Bound states of a network with six attractive vertices and two leads

The wires are AB, AD, BE, CF, DE, DH, EH, FG, GH of length 1; BC, CG of length 2. Half-infinite leads start at F and G. A continuous ψ has the energy ∫ψ′² + Σαψ(vertex)², with α = −1 at B and G; α = −1/2 at A, E, F and H; α = 0 at C and D. Count the levels λ = −κ² below the continuum, and bound them.

Bounds on λ and κ are rounded outwards (lower ones down, upper ones up), and for the supersolution κ coth κℓ is rounded down and κ/sinh κℓ up. Percentages come from the printed bounds, and are rounded up.

For given vertex values, named after the vertices, the least energy is approached with ψ linear on the wires and nearly constant on the leads:

3A²/2 + 3B²/2 + 2C² + 3D² + 5E²/2 + 3F²/2 + 3G²/2 + 5H²/2 − 2AB − 2AD − BC − 2BE − 2CF − CG − 2DE − 2DH − 2EH − 2FG − 2GH
= (3/2)(A − 2B/3 − 2D/3)² + (3/2)(F − 2C/3 − 2G/3)² + (4/3)(C − 3B/8 − 7G/8)² − (3/16)(G + 7B/3 + 16H/3)² + (5/3)(B − 2D/5 − 3E/5 + 7H/5)² + (31/15)(D − 21E/31 − H/31)² + (59/62)(E + 22H/59)² + (523/118)H².

With one negative square, there is exactly one negative level.

Cutting every wire at its midpoint lowers all levels, and forcing ψ = 0 at a vertex's neighbours raises the lowest. Either way, each attractive vertex is left at the centre of a star, whose κ solves one equation.

vertex | cut star | pinned star
A | κ[2 tanh(κ/2)] = 1/2, κ ≤ 0.723 | unbound: Σ1/ℓ = 2 ≥ 1/2
B | κ[2 tanh(κ/2) + tanh(κ)] = 1, κ ≤ 0.745 | unbound: Σ1/ℓ = 5/2 ≥ 1
E, H | κ[3 tanh(κ/2)] = 1/2, κ ≤ 0.586 | unbound: Σ1/ℓ = 3 ≥ 1/2
F | κ[1 + 2 tanh(κ/2)] = 1/2, κ ≤ 0.367 | unbound: Σ1/ℓ = 2 ≥ 1/2
G | κ[1 + 2 tanh(κ/2) + tanh(κ)] = 1, κ ≤ 0.509 | unbound: Σ1/ℓ = 5/2 ≥ 1

So λ₁ ≥ −0.556. No pinned star binds, though the network does.

For given vertex values, the least energy plus κ²∫ψ² is a quadratic form. Its matrix Q has the diagonal α + κ×(leads) + Σκ coth κℓ and the off-diagonals −κ/sinh κℓ. At κ = 0.55, (κ coth κℓ, κ/sinh κℓ) is (1.098, 0.952) for ℓ = 1; (0.687, 0.412) for ℓ = 2. Rounded down and applied to (99, 102, 41, 74, 85, 39, 51, 72), Q gives

A: 1.696×99 − 0.952×(102 + 74) = 0.352
B: 1.883×102 − 0.952×(99 + 85) − 0.412×41 = 0.006
C: 2.472×41 − 0.412×(102 + 51) − 0.952×39 = 1.188
D: 3.294×74 − 0.952×(99 + 85 + 72) = 0.044
E: 2.794×85 − 0.952×(102 + 74 + 72) = 1.394
F: 2.246×39 − 0.952×(41 + 51) = 0.01
G: 2.433×51 − 0.412×41 − 0.952×(39 + 72) = 1.519
H: 2.794×72 − 0.952×(74 + 85 + 51) = 1.248

Such a positive vector with no negative row (a supersolution) makes Q positive semidefinite, so λ₁ ≥ −0.3025. In general Q has one negative pivot for each level below −κ². Take the pivots from A to H.

At κ = 0.543 they are 1.69, 1.34, 2.33, 2.53, 1.35, 1.83, 1.64, 0.0065, and at 0.542 the negative one is H's −0.0074, so −0.2949 ≤ λ₁ ≤ −0.2937.

Against that upper bound, κ² of the deepest cut star overstates the binding energy by at most 89%, and the supersolution, with κ set just above the numerical ground state's, overstates it by at most 3.0%.

With R the inverse of the zero-energy form's matrix, changing one α by −1/Rᵥᵥ makes that form singular, and a level passes through zero.

vertex | α | Rᵥᵥ | the count becomes
A | −1/2 | 1490/523 | 2 for α < −634/745 ≈ −0.851
B | −1 | 2.136 | 2 for α < about −1.47
C | 0 | 787/523 | 2 for α < −523/787 ≈ −0.665
D | 0 | 511/523 | 2 for α < −523/511 ≈ −1.02
E | −1/2 | 566/523 | 2 for α < −403/283 ≈ −1.42
F | −1/2 | 4.149 | 2 for α < about −0.741
G | −1 | 3.099 | 2 for α < about −1.32
H | −1/2 | 118/523 | 2 for α < −291/59 ≈ −4.93